The transverse-field Ising model on a 2×4 grid, at Γ = 2

With Pauli matrices on 8 sites, H = C − Γ Σ Xᵢ and C = Σ J ZᵢZⱼ over 10 bonds:
J = 1 on 2–3, 3–4, 5–6, 6–7
J = −1 on 1–2, 1–5, 2–6, 3–7, 4–8, 7–8
Bound the lowest energy E₀.

Bounds are rounded outwards (lower ones down, upper ones up), and the values g(b) are rounded down before they are summed. Errors come from the printed bounds.

C is least, −6, in 20 configurations, such as {1,2,4,6} down, which frustrates 1–5, 4–8. So −6 − 8×2 = −22 ≤ E₀ ≤ −16, the energy with every X = 1. Give each site half of its bonds' energy, of size at most ½Σ|J|. Xᵢ anticommutes with that, so E₀ ≥ −4×√(2² + 1²) − 4×√(2² + 1.5²) ≥ −18.945.

No off-diagonal element is positive, so E₀ ≥ min Hψ/ψ over configurations, for any ψ > 0 (Barta). Take ψ = r^(C/2) with r = 0.794. If flipping site i raises C by 2bᵢ, then Hψ/ψ = Σ g(bᵢ) with g(b) = −b/2 − 2×0.794ᵇ, which is at least −2.502 at b = 3, −2.261 at 2, −2.088 at 1, −2 at 0, −2.019 at −1, −2.173 at −2, −2.496 at −3. The worst configuration at each value of C:
C | configurations | down spins of the worst | Hψ/ψ
−6 | 20 | {1,2,4,6} | 4g(3) + 4g(0) ≥ −18.008
−4 | 24 | {3} | g(3) + 3g(2) + g(1) + g(0) + 2g(−1) ≥ −17.411
−2 | 44 | {2,4,5,6} | 2g(3) + 2g(1) + 2g(0) + 2g(−2) ≥ −17.526
0 | 80 | {1,6} | g(3) + g(2) + g(1) + 2g(0) + g(−1) + g(−2) + g(−3) ≥ −17.539
2 | 44 | {2,3} | 2g(2) + 2g(0) + 2g(−1) + 2g(−3) ≥ −17.552
4 | 24 | {2…6} | 2g(1) + g(0) + g(−1) + 3g(−2) + g(−3) ≥ −17.21
6 | 20 | {1,5,6,7} | 4g(0) + 4g(−3) ≥ −17.984
So Barta's bound is E₀ ≥ −18.008.

The eigenvector certifies −17.24852 ≤ E₀ ≤ −17.24851. It has mean X ≈ 0.92, and weight ≈ 0.29 on the 20 minima of C. Optimized Barta and Rayleigh bounds, with sizes counted after symmetry, and errors from that upper end relative to the 1.24851 that it gains below −16:
  log ψ ∝ C (1 parameter): −18.001 (60%) and −17.227 (1.7%)
  a weight per bond (5 parameters): −17.900 (52%) and −17.230 (1.5%)
  + ZᵢZⱼ at distance 2 (11 parameters): −17.399 (12%) and −17.24779 (0.058%)
  + all ZᵢZⱼ (16 parameters): −17.330 (6.5%) and −17.24820 (0.025%)
  + any function of each bᵢ (18 parameters): −17.283 (2.8%) and −17.24842 (<0.01%)
Minimizing ⟨H⟩ subject only to ⟨O†O⟩ ≥ 0 needs no enumeration. It gives −17.320 (5.7%; 52 moments) with O spanned by 1 and single Paulis, −17.320 (5.7%; 97 moments) with bond ZZ too and −17.2497 (0.095%; 497 moments, 0.2 s) with all bond strings.

The two simple lower bounds at other fields, each retuned, with wC shared out among the sites and the rest bounded by C's minimum:
Γ | w | anticommutation ≥ | r | Barta ≥ | E₀ ≤
0.25 | 0.15 | −7.62 | 0.44 | −7.09 | −6.80
1 | 0.6 | −12.45 | 0.672 | −11.22 | −10.39
3 | 1 | −26.07 | 0.852 | −25.43 | −24.83
10 | 1 | −80.65 | 0.9514 | −80.45 | −80.25